Casimir bounds for Ni₉Cr₆ as a triangle between two hexagons

Sites 1, 3, 5, 7, 9, 11, 13, 14, 15 are Ni²⁺ (s = 1); sites 2, 4, 6, 8, 10, 12 are Cr³⁺ (s = 3/2). H = Σ J Sᵢ·Sⱼ over 24 bonds (model values, cm⁻¹):
J = 20 on 1–6, 2–3, 4–5, 7–12, 8–9, 10–11
J = 10 on 1–3, 1–5, 3–5, 7–9, 7–11, 9–11
J = 8 on 1–2, 2–13, 3–4, 4–14, 5–6, 6–15, 7–8, 8–13, 9–10, 10–14, 11–12, 12–15
Bound E₀, the lowest of its 8.1×10⁷ energies, by splitting H into solvable pieces.

Bounds are rounded outwards (lower ones down, upper ones up). Gaps, the slack and its shares come from the printed numbers.

If H is a sum of pieces, E₀ is at least the sum of their lowest eigenvalues. S(A) sums the spins on the sites A, so S(A)² = Σ s(s+1) + 2Σ Sᵢ·Sⱼ. Two such spins of sizes a and b, coupled to c (written a ⊗ b → c), have S(A)·S(B) = [c(c+1) − a(a+1) − b(b+1)]/2. Images are under the 6 symmetries generated by (1 3 5)(2 4 6)(7 9 11)(8 10 12)(13 14 15) and (1 7)(2 8)(3 9)(4 10)(5 11)(6 12).

Minimizing each bond, E₀ ≥ −12×8×1×(3/2 + 1) − 6×10×1×(1 + 1) − 6×20×1×(3/2 + 1) = −660. That would need S₁·S(2,3,5,6) = −2×2.5 − 2×2 = −9, below its minimum −6.

A star is a site with some of its neighbours. A linear program shares the couplings among stars:
  8 S₂·S(1,3,13) ≥ −8×(3/2)×(3 + 1) = −48 [6 images]
  10 S₁·S(3,6) ≥ −10×1×(5/2 + 1) = −35; likewise S₃·S(2,5), S₅·S(1,4), S₇·S(9,12), S₉·S(8,11) and S₁₁·S(7,10)
  2 S₁·S₆ ≥ −2×1×(3/2 + 1) = −5; likewise S₂·S₃, S₄·S₅, S₇·S₁₂, S₈·S₉ and S₁₀·S₁₁
Pairs in several pieces get their full J: 10 + 8 + 2 = 20 on 1–6 (and pairs equivalent by symmetry). So E₀ ≥ −6×48 − 6×35 − 6×5 = −528. No weights do better: ⟨Sᵢ·Sⱼ⟩ = −1.5 on 1–2, 3–4, 5–6, 7–8, 9–10, 11–12; −1 on 1–3, 1–5, 3–5, 7–9, 7–11, 9–11; −2.5 on 1–6, 2–3, 4–5, 7–12, 8–9, 10–11; −2 on 2–13, 4–14, 6–15, 8–13, 10–14, 12–15 obeys all such inequalities at this energy. But it makes S(1,2,3)² = 7.75 + 2×(−1.5 − 1 − 2.5) = −2.25, below its minimum 0.75.

Adding triangles:
  2 S₁·S(3,6) ≥ −2×1×(5/2 + 1) = −7; likewise S₃·S(2,5), S₅·S(1,4), S₇·S(9,12), S₉·S(8,11) and S₁₁·S(7,10)
  4 S(1,2,3)² ≥ 4×(1/2)×(3/2) = 3; likewise S(1,5,6)², S(3,4,5)², S(7,8,9)², S(7,11,12)² and S(9,10,11)²
  8 S₂·S(3,13) ≥ −8×(3/2)×(2 + 1) = −36; likewise S₄·S(5,14), S₆·S(1,15), S₈·S(9,13), S₁₀·S(11,14) and S₁₂·S(7,15)
  2 S₁·S₆ ≥ −2×1×(3/2 + 1) = −5; likewise S₂·S₃, S₄·S₅, S₇·S₁₂, S₈·S₉ and S₁₀·S₁₁
Pairs in several pieces get their full J: 8 + 2 = 10 on 1–3; 2×8 + 2×2 = 20 on 1–6 (and pairs equivalent by symmetry). Subtract the squares' s(s+1) terms, 48×2 + 24×3.75 = 186. So E₀ ≥ −6×7 + 6×3 − 6×36 − 6×5 − 186 = −456. Bicliques such as S(1,3)·S(2,5) gain nothing.

S(A)², S(B)² and S(A)·S(B) commute, so mixed pieces are solvable too, bonded or not:
  (9/10) S(1,3,5)·S(2,4,6) + (17/20) S(1,3,5)² + (1/5) S(2,4,6)² is least at 2 ⊗ 9/2 → 5/2: (9/10)×(−11) + (17/20)×6 + (1/5)×(99/4) = 3/20 [2 images]
  −2 S(1,6)·S(2,3,4) + (13/5) S(1,6)² + (1/4) S(2,3,4)² is least at 1/2 ⊗ 2 → 5/2: −2×1 + (13/5)×(3/4) + (1/4)×6 = 29/20 [6 images]
  (149/20) S₁·S(2,3,6) + (31/20) S(2,3,6)² is least at 1 ⊗ 2 → 1: (149/20)×(−3) + (31/20)×6 = −261/20 [6 images]
  (57/20) S₁·S(5,6) + (23/40) S(5,6)² is least at 1 ⊗ 3/2 → 1/2: (57/20)×(−5/2) + (23/40)×(15/4) = −159/32 [6 images]
  8 S₁₃·S(2,8) ≥ −8×1×(3 + 1) = −32; likewise S₁₄·S(4,10) and S₁₅·S(6,12)
Pairs in several pieces get their full J: 149/20 + 23/20 + 9/10 + 1/2 − 2 = 8 on 1–2; 149/20 + 57/20 + 17/10 − 2 = 10 on 1–3; 31/10 + 9/10 − 2×2 = 0 on 1–4; 149/20 + 26/5 + 31/10 + 57/20 + 9/10 + 1/2 = 20 on 1–6; 31/10 + 1/2 + 2/5 − 2×2 = 0 on 2–4 (and pairs equivalent by symmetry). Subtract the squares' s(s+1) terms, (699/20)×2 + (837/20)×(15/4) = 18147/80. So E₀ ≥ 2×3/20 + 6×29/20 − 6×261/20 − 6×159/32 − 3×32 − 18147/80 = −8439/20.

Any state's mean energy bounds E₀ from above. A collinear state with 2, 4, 6, 8, 10, 12 down frustrates 1–3, 1–5, 3–5, 7–9, 7–11, 9–11 and gives −6×30 − 12×12 + 6×10 = −264. In a coupled state Sᵢ acts as gᵢS(A) (projection theorem), with g = 1 at first. Joining A to B adds the energy K times the product S(A)·S(B), where K = Σ J gᵢgⱼ over the bonds between them:
  S₇ with S₁₂, 1 ⊗ 3/2 → 1/2: product (0.75 − 2 − 3.75)/2 = −2.5, K = 20, energy −50; g scales by (2 − 2.5)/0.75 = −2/3 and 5/3.
  S₁₀ with S₁₁, 3/2 ⊗ 1 → 1/2: product (0.75 − 3.75 − 2)/2 = −2.5, K = 20, energy −50; g scales by (3.75 − 2.5)/0.75 = 5/3 and −2/3.
  S₄ with S₅, 3/2 ⊗ 1 → 1/2: product (0.75 − 3.75 − 2)/2 = −2.5, K = 20, energy −50; g scales by (3.75 − 2.5)/0.75 = 5/3 and −2/3.
  S(4,5) with S₁₄, 1/2 ⊗ 1 → 1/2: product (0.75 − 0.75 − 2)/2 = −1, K = 8×(5/3) = 40/3, energy −40/3; g scales by (0.75 − 1)/0.75 = −1/3 and 4/3.
  S₁ with S₆, 1 ⊗ 3/2 → 1/2: product (0.75 − 2 − 3.75)/2 = −2.5, K = 20, energy −50; g scales by (2 − 2.5)/0.75 = −2/3 and 5/3.
  S₂ with S₃, 3/2 ⊗ 1 → 1/2: product (0.75 − 3.75 − 2)/2 = −2.5, K = 20, energy −50; g scales by (3.75 − 2.5)/0.75 = 5/3 and −2/3.
  S₈ with S₉, 3/2 ⊗ 1 → 1/2: product (0.75 − 3.75 − 2)/2 = −2.5, K = 20, energy −50; g scales by (3.75 − 2.5)/0.75 = 5/3 and −2/3.
  S(2,3) with S₁₃, 1/2 ⊗ 1 → 1/2: product (0.75 − 0.75 − 2)/2 = −1, K = 8×(5/3) = 40/3, energy −40/3; g scales by (0.75 − 1)/0.75 = −1/3 and 4/3.
  S(1,6) with S(7,12), 1/2 ⊗ 1/2 → 1: product (2 − 0.75 − 0.75)/2 = 0.25, K = 0, energy 0; g scales by 1/2 and 1/2.
  S(4,5,14) with S(10,11), 1/2 ⊗ 1/2 → 0: product (0 − 0.75 − 0.75)/2 = −0.75, K = 8×(4/3)×(5/3) = 160/9, energy −40/3.
  S(1,6,7,12) with S₁₅, 1 ⊗ 1 → 0: product (0 − 2 − 2)/2 = −2, K = 2×8×(5/6) = 40/3, energy −80/3.
  S(2,3,13) with S(8,9), 1/2 ⊗ 1/2 → 0: product (0 − 0.75 − 0.75)/2 = −0.75, K = 8×(4/3)×(5/3) = 160/9, energy −40/3.
So E₀ ≤ −6×50 − 4×40/3 − 80/3 = −380, with S = 0.

method | certified E₀ | relative gap to −389.64
24 bonds | ≥ −660.00 | 69%
+ 93 stars | ≥ −528.00 | 36%
+ 8 triangles | ≥ −456.00 | 17%
+ 6 bicliques | ≥ −456.00 | 17%
23 pieces as above | ≥ −421.95 | 8.3%
best mixed pieces found on pairs, ≤ 6 connected sites, stars or bicliques (0.2 s) | ≥ −421.64 | 8.2%
SDP, ⟨O†O⟩ ≥ 0 for O linear in the spins (19 moments, <0.1 s) | ≥ −485.46 | 25%
SDP, O quadratic (962 moments, 3 s) | ≥ −393.79 | 1.1%
collinear | ≤ −264.00 | 32%
coupled | ≤ −380.00 | 2.5%
matrix-product state (80 multiplets kept, S = 0, 1 s) | ≤ −389.64 | 0

Uncertified ⟨Sᵢ·Sⱼ⟩, averaged over images, in the matrix-product state (coupled state in brackets): −0.49 (0.00) on 1–2, 0.19 (0.00) on 1–3, −2.44 (−2.50) on 1–6, −1.77 (−1.67) on 2–13. The last split's slack, −389.64 + 421.95 = 32.31, divides among its pieces by how far their means in that state (from unrounded correlations) exceed their minima:
piece | mean | minimum | share with images
8 S₁₃·S(2,8) | −28.3 | −32 | 34%
2.85 S₁·S(5,6) + 0.575 S(5,6)² | −3.66 | −159/32 | 24%
−2 S(1,6)·S(2,3,4) + 2.6 S(1,6)² + 0.25 S(2,3,4)² | 2.57 | 1.45 | 21%
7.45 S₁·S(2,3,6) + 1.55 S(2,3,6)² | −12.05 | −13.05 | 19%
0.9 S(1,3,5)·S(2,4,6) + 0.85 S(1,3,5)² + 0.2 S(2,4,6)² | 0.48 | 0.15 | 2%